Order of two Bloch levels at Γ in a body-centred tetragonal lattice with space group I422

A particle in the infinite continuum has H = −∇² + V, with

V = −0.6 C₁ − 0.8 C₂ − 0.6 C₃
C₁ = cos x cos z + cos y cos z
C₂ = cos x cos y
C₃ = sin 2x sin y sin z − sin x sin 2y sin z

The coordinates are the phases bᵢ·r of the conventional cell's reciprocal basis, so ∇² = ∂x² + ∂y² + 0.75∂z², with energies in units of ħ²b₁²/2m. Reciprocal vectors G = (h, j, l) have integer entries with h + j + l even, and |G|² = h² + j² + 0.75l².

At Bloch vector k = (0, 0, 0), sector A is odd under (x, y, z) → (−x, y, −z) and (y, −x, z). Sector B is even under (−x, y, −z), and odd under (y, −x, z). Bound their lowest levels, E_A and E_B, and Δ = E_B − E_A.

Bounds are rounded outwards (lower ones down, upper ones up). Percentages and bounds on Δ come from the printed numbers.

Term by term V ≥ −(0.6×2 + 0.8×1 + 0.6×2) = −3.2, and subdividing the cell proves V ≥ v = −2.01.

Sector A has symmetrized waves of kinetic energy 1.75, 2, 5, …, of which twelve are needed.

function | kinetic energy t | mean square
f₁ = cos x sin z − cos y sin z | 1.75 | 1/2
f₂ = sin x sin y | 2 | 1/4
f₃ = sin x sin y cos 2z | 5 | 1/8
f₄ = sin 2x sin y cos z + sin x sin 2y cos z | 5.75 | 1/4
f₅ = cos 2x cos y sin z − cos x cos 2y sin z | 5.75 | 1/4
f₆ = cos 2x sin 2z − cos 2y sin 2z | 7 | 1/2
f₇ = sin 2x sin 2y | 8 | 1/4
f₈ = cos 3x sin z − cos 3y sin z | 9.75 | 1/2
f₉ = sin 3x sin y + sin x sin 3y | 10 | 1/2
f₁₀ = sin 2x sin 2y cos 2z | 11 | 1/8
f₁₁ = sin 3x sin y cos 2z + sin x sin 3y cos 2z | 13 | 1/4
f₁₂ = cos 3x cos 2y sin z − cos 2x cos 3y sin z | 13.75 | 1/4

C₁f₁ = (1/4) f₆
C₂f₁ = −(1/2) f₁ + (1/2) f₅
C₃f₁ = (1/2) f₂ − (1/2) f₃ − (1/2) f₇ + (1/4) f₉ + (1/2) f₁₀ − (1/4) f₁₁
Vf₁ = 0.4 f₁ − 0.3 f₂ + 0.3 f₃ − 0.4 f₅ − 0.15 f₆ + 0.3 f₇ − 0.15 f₉ − 0.3 f₁₀ + 0.15 f₁₁
C₁f₂ = (1/2) f₄
C₂f₂ = (1/4) f₇
C₃f₂ = (1/4) f₁ + (1/4) f₅ − (1/4) f₈ + (1/4) f₁₂
Vf₂ = −0.15 f₁ − 0.3 f₄ − 0.15 f₅ − 0.2 f₇ + 0.15 f₈ − 0.15 f₁₂

So f₁ has energy θ = 1.75 + 0.4 = 2.15, and squared couplings (after normalization) w₂ = 0.3²/2 = 0.045, w₃ = 0.3²/4 = 0.0225, w₅ = 0.4²/2 = 0.08, w₆ = 0.15² = 0.0225, w₇ = 0.3²/2 = 0.045, w₉ = 0.15² = 0.0225, w₁₀ = 0.3²/4 = 0.0225 and w₁₁ = 0.15²/2 = 0.01125. Orthogonal to f₁ and f₂, H ≥ t + v ≥ 5 − 2.01 = 2.99. So E = 1.75 is a lower bound if the Schur complement of H − E on f₁ and f₂ is nonnegative. Each other function lowers that by at most the product of its couplings over t + v − E, which leaves 1/2 × [[a, b], [b, c]], with
a = 0.4 − 0.0225/1.24 − 0.08/1.99 − 0.0225/3.24 − 0.045/4.24 − 0.0225/6.24 − 0.0225/7.24 − 0.01125/9.24 ≥ 0.316
c = 0.125 − 0.05625/1.99 − 0.02/4.24 − 0.0225/5.99 − 0.01125/9.99 ≥ 0.087
|b| = |−0.15 − 0.03/1.99 + 0.03/4.24| ≤ 0.158
As a > 0 and ac ≥ b², E_A ≥ 1.75. From above, f₁ + u f₂ has energy (2.15 − 0.3 u + u²)/(1 + 0.5 u²), and u = 2 gives E_A ≤ 1.85.

Sector B starts at t = 1.75, 4, 5, …, of which twelve are needed.

function | t | mean square
g₁ = cos x cos z − cos y cos z | 1.75 | 1/2
g₂ = cos 2x − cos 2y | 4 | 1
g₃ = sin x sin y sin 2z | 5 | 1/8
g₄ = cos 2x cos y cos z − cos x cos 2y cos z | 5.75 | 1/4
g₅ = sin 2x sin y sin z + sin x sin 2y sin z | 5.75 | 1/4
g₆ = cos 2x cos 2z − cos 2y cos 2z | 7 | 1/2
g₇ = cos 3x cos z − cos 3y cos z | 9.75 | 1/2
g₈ = cos 3x cos y − cos x cos 3y | 10 | 1/2
g₉ = sin 2x sin 2y sin 2z | 11 | 1/8
g₁₀ = sin 3x sin y sin 2z + sin x sin 3y sin 2z | 13 | 1/4
g₁₁ = sin 3x sin 2y sin z + sin 2x sin 3y sin z | 13.75 | 1/4
g₁₂ = sin 4x sin y sin z + sin x sin 4y sin z | 17.75 | 1/4

C₁g₁ = (1/4) g₂ + (1/4) g₆
C₂g₁ = −(1/2) g₁ + (1/2) g₄
C₃g₁ = (1/2) g₃ − (1/2) g₉ + (1/4) g₁₀
Vg₁ = 0.4 g₁ − 0.15 g₂ − 0.3 g₃ − 0.4 g₄ − 0.15 g₆ + 0.3 g₉ − 0.15 g₁₀
C₁g₂ = (1/2) g₁ + g₄ + (1/2) g₇
C₂g₂ = (1/2) g₈
C₃g₂ = (1/2) g₅ − (1/2) g₁₁ + (1/2) g₁₂
Vg₂ = −0.3 g₁ − 0.6 g₄ − 0.3 g₅ − 0.3 g₇ − 0.4 g₈ + 0.3 g₁₁ − 0.3 g₁₂

Here θ = 1.75 + 0.4 = 2.15, and w₂ = 0.15²×2 = 0.045, w₃ = 0.3²/4 = 0.0225, w₄ = 0.4²/2 = 0.08, w₆ = 0.15² = 0.0225, w₉ = 0.3²/4 = 0.0225 and w₁₀ = 0.15²/2 = 0.01125. Keeping g₁ and g₂, with E = 2.031 below 5 − 2.01:
a = 0.119 − 0.0225/0.959 − 0.08/1.709 − 0.0225/2.959 − 0.0225/6.959 − 0.01125/8.959 ≥ 0.0366
c = 3.938 − 0.225/1.709 − 0.09/5.709 − 0.16/5.959 − 0.045/9.709 − 0.045/13.709 ≥ 3.7558
|b| = |−0.3 − 0.12/1.709| ≤ 0.3703
As a > 0 and ac ≥ b², E_B ≥ 2.031. From above, g₁ + u g₂ has energy (2.15 − 0.6 u + 8 u²)/(1 + 2 u²), and u = 0.08 gives E_B ≤ 2.126.

So far 0.181 ≤ Δ ≤ 0.376, which already puts A lower. Now let P project on a sector's n functions of least kinetic energy, listed above or not. Ritz's upper bound ignores the rest. Schur's lower bound keeps the couplings to them, but lowers V to −2.01 among them. Aronszajn's lowers W = V + 2.01 ≥ 0 to WP(PWP)⁻¹PW, and also bounds the second level, which Temple's inequality needs.

sector | n | Ritz (upper) | Schur | Aronszajn | Temple | (upper − best lower)/splitting | time
A | 1 | 2.15 | −0.04 | −0.02 | no bound | 776% | 4 ms
A | 3 | 1.848 | 1.764 | 1.767 | 1.277 | 29% | 4 ms
A | 7 | 1.8100 | 1.7999 | 1.8001 | 1.6522 | 3.5% | 5 ms
A | 17 | 1.802363 | 1.802315 | 1.802315 | 1.800712 | 0.017% | 5 ms
A | 38 | 1.8023228 | 1.8023210 | 1.8023210 | 1.8022275 | 0.00064% | 8 ms
B | 1 | 2.15 | 1.81 | 1.83 | −0.16 | 114% | 4 ms
B | 3 | 2.119 | 2.044 | 2.048 | 2.013 | 25% | 4 ms
B | 7 | 2.0858 | 2.0806 | 2.0807 | 2.0658 | 1.8% | 4 ms
B | 16 | 2.081903 | 2.081842 | 2.081842 | 2.081446 | 0.022% | 5 ms
B | 37 | 2.08185018 | 2.08184960 | 2.08184960 | 2.08184256 | 0.00021% | 8 ms

Hence 0.27952680 ≤ Δ ≤ 0.27952918, and A is lower. Among all the levels at this k (uncertified), E_A is band 8 and E_B is band 9.

First-order perturbation theory gives Δ = 0, missing the splitting. Second order gives 2.15 − 0.045/0.25 − 0.0225/3.25 − 0.08/4 − 0.0225/5.25 − 0.045/6.25 − 0.0225/8.25 − 0.0225/9.25 − 0.01125/11.25 ≈ 1.9254 for A, which is provably too high, by about 44% of |Δ|. For B it gives 2.15 − 0.045/2.25 − 0.0225/3.25 − 0.08/4 − 0.0225/5.25 − 0.0225/9.25 − 0.01125/11.25 ≈ 2.0954, which is provably too high, by about 4.8% of |Δ|.

Against E_A ≈ 1.80232, at n = 7 the Ritz value, 1.80991, is 0.00759 too high and the Schur bound, 1.79996, is 0.00236 too low. The omitted part of the state has mean kinetic energy 10 and mean potential −0.004 (uncertified), where the bound assumes −2.01. Giving every omitted function the least of their kinetic energies, 8, makes the Schur bound 1.79354, which multiplies its error by 3.7. Using the floor −3.2 instead makes the Schur bound 1.79766, which multiplies its error by 2.0.